Delsarte–Yudin and Cohn–Woo three-point bounds for 26 particles on the sphere S⁴ with the Riesz repulsion 1/r⁶

N = 26 classical particles lie on the unit sphere in ℝ⁵, and r is the chord between two. The energy E sums 1/r⁶ over all 325 pairs, and E₀ is its minimum.

Bounds are rounded outwards (lower ones down, upper ones up). The percentages that pairs and triples leave or close come from the printed bounds, and shares of the slack are rounded so that they add up.

With t = x·y = 1 − r²/2, a pair has f(t) = 1/(2 − 2t)³. The zonal polynomials of S⁴ are P₁ = t, P₂ = (5t² − 1)/4, P₃ = (7t³ − 3t)/4, P₄ = (21t⁴ − 14t² + 1)/8, P₅ = (33t⁵ − 30t³ + 5t)/8, … By the addition theorem, each structure factor S_k = 1 + (1/13) Σ_pairs P_k(t) is a sum of squares. For h = Σ c_k P_k,
E = 338 c₀ − 13 h(1) + Σ_pairs (f − h) + 13 Σ_(k≥1) c_k S_k,
so E₀ ≥ 338 c₀ − 13 h(1) if h ≤ f and c₁, c₂, … ≥ 0.

Where should h touch f? The uniform moments are ⟨t^j⟩ = 0, 1/5, 0, 3/35, 0, … If S₁ to S_m vanished, a particle's 25 partners would have Σ t^j = 26⟨t^j⟩ − 1 = −1, 21/5, −1, 43/35, −1, … up to j = m. Rule m, the Gauss or Radau quadrature for these sums, puts w partners at each root t of a polynomial. As f's derivatives are nonnegative, its Hermite interpolant there is an h ≤ f. Each has c_k ≥ 0, and proves E₀ ≥ 13 Σ w f. The last column is the rule's own 1 + Σ w P_(m+1)(t), which no real configuration can make negative. All entries are calculated from the unrounded t and w.
m | polynomial | t (w) | f(t) | lower bound | S_(m+1)
1 | 25t + 1 | −1/25 (25) | 0.1111 | 36.1 | −5.2
2 | (t + 1)(15t − 2) | −1 (3.82), 2/15 (21.18) | 0.01563, 0.1920 | 53.6 | −4.9
3 | 25t² + 5t − 4 | −0.512 (10.68), 0.312 (14.32) | 0.03614, 0.3844 | 76.56 | −0.94
4 | (t + 1)(14t² + t − 2) | −1 (0.71), −0.415 (11.39), 0.344 (12.9) | 0.01563, 0.04409, 0.4427 | 80.93 | 0.88
At m = 5, 21t³ + 35t² + t − 5 has a root outside (−1, 1). Rule 4 has S₆ = 3.7, S₇ = −0.26, S₈ = 0.50, S₉ = 0.55, S₁₀ = 2.0. Imposing S_k ≥ 0 up to k = 18 gives 81.02.

For an explicit h of degree 4, round the nodes to −1, −0.4, −0.4, 0.35, 0.35 (doubled where h is tangent). Calculated unrounded and shown to 5 decimals, f's divided differences are
order 0: 0.01563, 0.04555, 0.04555, 0.45517, 0.45517
order 1: 0.04988, 0.09762, 0.54615, 2.10077
order 2: 0.07956, 0.59805, 2.07282
order 3: 0.38407, 1.96637
order 4: 1.17208
h = 0.01563 + 0.04988(t + 1) + 0.07956(t + 1)(t + 0.4) + 0.38407(t + 1)(t + 0.4)² + 1.17208(t + 1)(t + 0.4)²(t − 0.35)
= 0.09314 + 0.32368t + 1.15766t² + 2.08358t³ + 1.17208t⁴
= 0.42514 + 1.21664 P₁ + 1.55124 P₂ + 1.19062 P₃ + 0.44651 P₄.
Here f − h = (t + 1)(t + 0.4)²(t − 0.35)² f⁽⁵⁾(ξ)/120 ≥ 0, h(1) = 4.83 and E₀ ≥ 80.9.

Could real particles follow rule 4? Call its shells A, B, C. The polynomials ℓ_a = Σ ℓ_ak P_k that are 1 on shell a and 0 on the others are 0.0727 + 0.0909 P₁ + 1.0182 P₂, 0.3242 − 1.4779 P₁ − 1.8022 P₂, 0.603 + 1.387 P₁ + 0.784 P₂. Sums of their products would be uniform averages, so a pair in shell c, at t, would carry 26 Σ ℓ_ak ℓ_bk P_k(t)/n_k − ℓ_a(1)δ_bc − ℓ_b(1)δ_ac triangles with the other sides a and b, where n_k = 1, 5, 14 counts harmonics. The table uses the unrounded t and ℓ, and takes each triangle on one of its sides.
ab on c | Gram determinant | count
AA on A | −4 | −0.344
AB on A | −2.003 | 0.86
AC on A | −0.43 | −0.807
BB on A | −0.69 | −2.593
BC on A | −0.005 | 13.119
CC on A | −0.473 | 0.593
BB on B | 0.339 | 3.72
BC on B | 0.655 | 6.827
CC on B | 0.493 | 5.261
CC on C | 0.726 | 7.231
The count is negative for AA on A, AC on A and BB on A. The count is positive, although a negative determinant forbids the triangle, for AB on A, BC on A and CC on A.

For three distinct particles x, y, z let u = x·y, v = x·z, p = y·z − uv and q = (1 − u²)(1 − v²). The zonal polynomials of the azimuths about x become Q₀ = 1, Q₁ = p, Q₂ = (4p² − q)/3, Q₃ = 2p³ − pq, Q₄ = (16p⁴ − 12p²q + q²)/5, Q₅ = (16p⁵ − 16p³q + 3pq²)/3, … Averaged over triples, M_k[i, j] = 24⟨u^i v^j Q_k⟩ + ⟨u^(i+j) (1 − u²)^k⟩ is positive semidefinite, by the same addition theorem, and the Gram determinant requires q ≥ p². A semidefinite program adds this up to total degree D, and interval arithmetic verifies its bound.
D | moments | nearest shells t (w) with w > 0.06, uncertified | lower bound | seconds
8 | 40 | −1 (0.3), −0.88 (0.7), −0.4 (11.2), 0.19 (0.3), 0.35 (12.4) | 81.48 | 0.1
10 | 66 | …, −0.78 (0.6), −0.49 (4.4), −0.32 (7), 0.35 (12.2), 0.46 (0.3) | 82.09 | 0.4
12 | 101 | …, −0.51 (3.1), −0.34 (7.9), −0.01 (0.5), 0.35 (11.9), 0.43 (0.3) | 82.27 | 0.8
14 | 146 | …, −0.63 (1.6), −0.39 (9), −0.21 (1.1), 0.16 (0.9), 0.36 (11.7) | 82.43 | 9.3
16 | 203 | …, −0.47 (3.5), −0.33 (6.4), −0.01 (1.2), 0.33 (3.2), 0.37 (8.7) | 82.68 | 26

The best of 1000 numerical descents has, numerically, 5 kinds of site (8 + 8 + 6 + 2 + 2), with t from −1 to 0.467. Its verified energy gives 82.68 ≤ E₀ ≤ 83.92. Pairs alone leave 3.5% of the upper bound. Triples close 15.9% of that at D = 8, 36.9% at D = 10, 43.1% at D = 12, 48.6% at D = 14 and 57.2% at D = 16, leaving 1.5%.

At D = 10 the gain over pairs (uncertified) falls to 78% without M₀, 21% without M₁, 57% without M₂ and 28% without M₃. It stays above 95% without any one of q ≥ p², M₄ and M₅. At D = 16, S₁ to S₈ are 0, 0.0019, 0.00026, 0.080, 1.1, 3.0, 0.34, 0.59 in the relaxed optimum (where 0 means under 10⁻⁴) and 4.5×10⁻⁵, 0.015, 0.0017, 0.080, 1.2, 2.8, 0.38, 0.65 in the trial. On the trial, the certificate's slack comes from penalized triangles (42%), M₂ (13%), M₁ (13%), M₃ (9%), M₇ (9%), M₄ (8%), M₀ (6%) and smaller terms (under 1%). No pair's slack can exceed the gap, so interval bounds on it show that a ground state has every r ≥ 0.63.